Five strictly correlated electrons in a row of three model atoms

On a continuous line, the density ρ is a sum of normalized peaks, with weights 1 for exp(−2|x|), 3.5 for exp(−2|x − 6|) and 0.5 for exp(−1.5|x − 12|). Pairs at distance d repel with w = exp(−d/5)/d. V is the least mean repulsion of any plan, a joint distribution of the five positions with density ρ.

Bounds on the repulsion are rounded outwards (lower ones down, upper ones up), but the terms of a sum to the nearest. Gaps come from the printed numbers.

Let N(x) be the mean number to the left of x. For falling, convex w, Seidl's plan is optimal (Colombo, De Pascale and Di Marino): draw t uniformly from (0, 1), and put the electrons where N(x) = t, t + 1, t + 2, t + 3 and t + 4. It keeps the count in every interval as steady as whole numbers allow. Here the electrons' territories meet at x = 2.69, 5.72, 6.08 and 6.63.

To bound its energy, cut t into K equal slices. Since w is convex, a pair's mean repulsion in a slice is at least w at its mean distance (Jensen), and at most the chord of w there, drawn across all distances that the positions' ranges allow (w at the least, if they are unbounded). For K = 5, with the chords from unrounded positions:
t | ranges of the positions | mean positions | repulsion ≥ | ≤
0 to 0.2 | −∞ to −0.46, 2.69 to 4.92, 5.72 to 5.81, 6.08 to 6.15, 6.63 to 6.88 | −0.958, 4.427, 5.767, 6.112, 6.743 | 0.063 + 0.039 + 0.034 + 0.028 + 0.571 + 0.424 + 0.272 + 2.705 + 0.843 + 1.397 ≥ 6.37 | 7.31
0.2 to 0.4 | −0.46 to −0.11, 4.92 to 5.26, 5.81 to 5.89, 6.15 to 6.23, 6.88 to 7.43 | −0.265, 5.109, 5.851, 6.189, 7.107 | 0.0635 + 0.0481 + 0.0426 + 0.0311 + 1.1618 + 0.7461 + 0.3356 + 2.7652 + 0.6193 + 0.9066 ≥ 6.71 | 7.24
0.4 to 0.6 | −0.11 to 0.11, 5.26 to 5.46, 5.89 to 5.96, 6.23 to 6.33, 7.43 to 11.39 | 0.000, 5.370, 5.923, 6.281, 9.328 | 0.064 + 0.052 + 0.045 + 0.017 + 1.619 + 0.915 + 0.114 + 2.600 + 0.149 + 0.178 ≥ 5.75 | 6.53
0.6 to 0.8 | 0.11 to 0.46, 5.46 to 5.61, 5.96 to 6.01, 6.33 to 6.46, 11.39 to 12.15 | 0.265, 5.540, 5.985, 6.393, 11.823 | 0.066 + 0.056 + 0.048 + 0.009 + 2.056 + 0.988 + 0.045 + 2.259 + 0.053 + 0.062 ≥ 5.64 | 5.94
0.8 to 1 | 0.46 to 2.69, 5.61 to 5.72, 6.01 to 6.08, 6.46 to 6.63, 12.15 to ∞ | 0.947, 5.666, 6.045, 6.537, 12.815 | 0.082 + 0.071 + 0.058 + 0.008 + 2.446 + 0.965 + 0.033 + 1.842 + 0.038 + 0.045 ≥ 5.58 | 5.96

Averaging over the slices, with the last upper bound standing for V in gap/V:
K | V ≥ | V ≤ | gap/V | time
1 | 4.95 | no bound | – | 0.01 s
2 | 5.83 | 9.77 | 65% | 0.02 s
5 | 6.010 | 6.596 | 9.6% | 0.04 s
20 | 6.096 | 6.140 | 0.72% | 0.1 s
100 | 6.10222 | 6.10452 | 0.038% | 0.6 s
500 | 6.102554 | 6.102692 | 0.0023% | 3 s

The dual certificate is the Kantorovich potential u, whose slope at x is the leftward force from the other electrons when one is at x. With u(−∞) = 0, uncertified and from unrounded positions:
x | ρ | N(x) | the others | u′ | u
−1 | 0.14 | 0.068 | 4.4, 5.8, 6.1, 6.7 | 0.06 | 0.20
0 | 1.0 | 0.500 | 5.4, 5.9, 6.3, 9.1 | 0.07 | 0.27
1 | 0.14 | 0.932 | 5.7, 6.1, 6.6, 12.9 | 0.09 | 0.34
2 | 0.019 | 0.991 | 5.7, 6.1, 6.6, 14.2 | 0.15 | 0.46
3 | 0.011 | 1.003 | −2.5, 5.7, 6.1, 6.6 | 0.25 | 0.65
4 | 0.064 | 1.032 | −1.4, 5.7, 6.1, 6.7 | 0.63 | 1.06
5 | 0.47 | 1.237 | −0.4, 5.8, 6.2, 6.9 | 2.39 | 2.32
6 | 3.5 | 2.750 | 0.3, 5.6, 6.4, 12.0 | −0.003 | 7.61
7 | 0.47 | 4.263 | −0.3, 5.1, 5.8, 6.2 | −2.43 | 2.30
8 | 0.065 | 4.469 | 0.0, 5.3, 5.9, 6.3 | −0.67 | 1.00
9 | 0.013 | 4.498 | 0.0, 5.4, 5.9, 6.3 | −0.28 | 0.56
10 | 0.020 | 4.512 | 0.0, 5.4, 5.9, 6.3 | −0.15 | 0.36
11 | 0.084 | 4.556 | 0.1, 5.4, 5.9, 6.3 | −0.09 | 0.24
12 | 0.38 | 4.750 | 0.3, 5.6, 6.0, 6.4 | −0.06 | 0.17
13 | 0.084 | 4.944 | 1.1, 5.7, 6.1, 6.6 | −0.04 | 0.12
14 | 0.019 | 4.988 | 1.8, 5.7, 6.1, 6.6 | −0.03 | 0.09

Moving the peaks, with their shapes fixed (K = 200):
centres | V ≥ | V ≤
0, 3, 6 | 6.94015 | 6.94102
0, 4.5, 9 | 6.33695 | 6.33762
0, 9, 18 | 5.92862 | 5.92958
0, 12, 24 | 5.8719 | 5.8731